Which solvable potential comes closest to a Coulomb-plus-square-root potential for charmonium?

In the continuum in three dimensions, H = −0.625∇² + V(r), in GeV and GeV⁻¹, for two quarks of mass 1.6, with V(r) = −0.2/r + 0.7√r. With n radial nodes, bound the levels (n = 0, ℓ = 1), (n = 1, ℓ = 0), (n = 0, ℓ = 2) and (n = 1, ℓ = 1) by pointwise comparison with solvable potentials. Errors, in brackets, are relative to the kinetic energy.

Bounds are rounded outwards (lower ones down, upper ones up). Errors and the gap come from the printed numbers.

Let U be V plus the centrifugal term. If U − W ≥ c everywhere, min–max puts each level above c plus W's level, and U − W ≤ c puts it below. Each c is proved in interval arithmetic, for rounded parameters. Only some of the forms tried are listed. On each side the last is the best, leaving aside any that barely improves on a simpler one. Errors are measured from the middle of the node count's interval.

For n = 0, ℓ = 1, U = −0.2/r + 0.7√r + 1.25/r², and a validated node count gives 1.50322 < E < 1.50323, with a kinetic energy near 0.344.
- The Coulomb form, W = 0.625[s(s − 1)/r² − b/r], has the level 0.625[−b²/(2n + 2s)²]. With s = 2 and b = 2.91: W = 1.25/r² − 1.81875/r and U − W ≥ 1.7494, tightest at r ≈ 2.8. Adding 0.625[−(2.91/4)²] ≈ −0.3308 gives E ≥ 1.418 (25%).
- The Pöschl–Teller form, W = 0.625[α²s(s − 1)/sinh²(αr) − α²b(b + 1) sech²(αr)], has the level 0.625[−α²(b − s − 2n)²] if b > s + 2n. With α = 0.23, s = 1.74 and b = 5.29: W = 0.042571275/sinh²(0.23r) − 1.10012493125 sech²(0.23r) and U − W ≥ 1.9103, tightest at r ≈ 1.8 and 4.1. Adding 0.625[−(0.23·3.55)²] ≈ −0.41667 gives E ≥ 1.4936 (2.8%).
- From below, the search found no gain from moving s away from 2 in the Coulomb form.
- The oscillator form, W = 0.625[s(s − 1)/r² + b²r²], has the level 0.625[b(4n + 2s + 1)]. With s = 2 and b = 0.226: W = 1.25/r² + 0.0319225r² and U − W ≤ 0.8634, tightest at r ≈ 3.3. Adding 0.625[0.226·5] ≈ 0.7063 gives E ≤ 1.570 (19%).
- The trigonometric Rosen–Morse form, W = 0.625[s(s − 1)α²/sin²(αr) − bα cot(αr)], has the level 0.625[−b²/(2n + 2s)² + α²(n + s)²] inside a wall at π/α. With α = 0.3, s = 2.46 and b = 3.11: W = 0.2020275/sin²(0.3r) − 0.583125 cot(0.3r) and U − W ≤ 1.42243, tightest at r ≈ 1.7 and 4.1. Adding 0.625[0.738² − (3.11/4.92)²] ≈ 0.090673 gives E ≤ 1.5132 (2.9%).
- From above, the search found no gain from moving s away from 2 in the oscillator form.
The gap is 5.7%. This is how far the two best curves lie from U:
r | 1.2 | 2 | 3.1 | 4.4 | 5.9
probability inside r | 2% | 15% | 50% | 85% | 98%
Pöschl–Teller, below | 0.0334 | 0.0012 | 0.0042 | 0.0009 | 0.0356
trigonometric Rosen–Morse, above | 0.0330 | 0.0013 | 0.0039 | 0.0009 | 0.0481

For n = 1, ℓ = 0, U = −0.2/r + 0.7√r, and a validated node count gives 1.6689 < E < 1.6690, with a kinetic energy near 0.381.
- Coulomb, with s = 1 and b = 2.88: W = −1.8/r and U − W ≥ 1.7426, tightest at r ≈ 2.8. Adding 0.625[−(2.88/4)²] ≈ −0.3240 gives E ≥ 1.418 (66%).
- Pöschl–Teller, with α = 0.28, s = 0.81 and b = 4.85: W = −0.0075411/sinh²(0.28r) − 1.3902525 sech²(0.28r) and U − W ≥ 1.8252, tightest at r ≈ 0.60 and 4.7. Adding 0.625[−(0.28·2.04)²] ≈ −0.2039 gives E ≥ 1.621 (13%).
- Oscillator, with s = 1 and b = 0.179: W = 0.020025625r² and U − W ≤ 1.0352, tightest at r ≈ 4.4. Adding 0.625[0.179·7] ≈ 0.7831 gives E ≤ 1.819 (39%).
- Trigonometric Rosen–Morse, with α = 0.33, s = 1.45 and b = 2.25: W = 0.04441078125/sin²(0.33r) − 0.4640625 cot(0.33r) and U − W ≤ 1.4446, tightest at r ≈ 0.83 and 5.2. Adding 0.625[0.8085² − (2.25/4.9)²] ≈ 0.2768 gives E ≤ 1.722 (14%).

For n = 0, ℓ = 2, U = −0.2/r + 0.7√r + 3.75/r², and a validated node count gives 1.76782 < E < 1.76783, with a kinetic energy near 0.384.
- Coulomb, with s = 3 and b = 4.62: W = 3.75/r² − 2.8875/r and U − W ≥ 2.0714, tightest at r ≈ 3.9. Adding 0.625[−(4.62/6)²] ≈ −0.3706 gives E ≥ 1.700 (18%).
- Pöschl–Teller, with α = 0.16, s = 2.64 and b = 8.37: W = 0.0692736/sinh²(0.16r) − 1.2548304 sech²(0.16r) and U − W ≥ 2.28833, tightest at r ≈ 2.8 and 5.5. Adding 0.625[−(0.16·5.73)²] ≈ −0.52533 gives E ≥ 1.7630 (1.3%).
- Oscillator, with s = 3 and b = 0.179: W = 3.75/r² + 0.020025625r² and U − W ≤ 1.0352, tightest at r ≈ 4.4. Adding 0.625[0.179·7] ≈ 0.7831 gives E ≤ 1.819 (13%).
- Trigonometric Rosen–Morse, with α = 0.21, s = 3.75 and b = 5.29: W = 0.28423828125/sin²(0.21r) − 0.6943125 cot(0.21r) and U − W ≤ 1.69619, tightest at r ≈ 2.9 and 5.4. Adding 0.625[0.7875² − (5.29/7.5)²] ≈ 0.07666 gives E ≤ 1.7729 (1.3%).

For n = 1, ℓ = 1, U = −0.2/r + 0.7√r + 1.25/r², and a validated node count gives 1.9011 < E < 1.9012, with a kinetic energy near 0.412.
- Coulomb, with s = 2 and b = 4.6: W = 1.25/r² − 2.875/r and U − W ≥ 2.0682, tightest at r ≈ 3.9. Adding 0.625[−(4.6/6)²] ≈ −0.3674 gives E ≥ 1.700 (49%).
- Pöschl–Teller, with α = 0.17, s = 1.7 and b = 8.34: W = 0.021494375/sinh²(0.17r) − 1.406989275 sech²(0.17r) and U − W ≥ 2.2728, tightest at r ≈ 1.7 and 6.4. Adding 0.625[−(0.17·4.64)²] ≈ −0.3889 gives E ≥ 1.883 (4.4%).
- Oscillator, with s = 2 and b = 0.152: W = 1.25/r² + 0.01444r² and U − W ≤ 1.1686, tightest at r ≈ 5.4. Adding 0.625[0.152·9] ≈ 0.8550 gives E ≤ 2.024 (30%).
- Trigonometric Rosen–Morse, with α = 0.23, s = 2.67 and b = 4.21: W = 0.14742238125/sin²(0.23r) − 0.6051875 cot(0.23r) and U − W ≤ 1.6813, tightest at r ≈ 1.7 and 6.4. Adding 0.625[0.8441² − (4.21/7.34)²] ≈ 0.239702 gives E ≤ 1.922 (5.1%).

By these comparisons, the step from (n = 0, ℓ = 1) up to (n = 1, ℓ = 0) is between 0.10 and 0.23, which proves their order.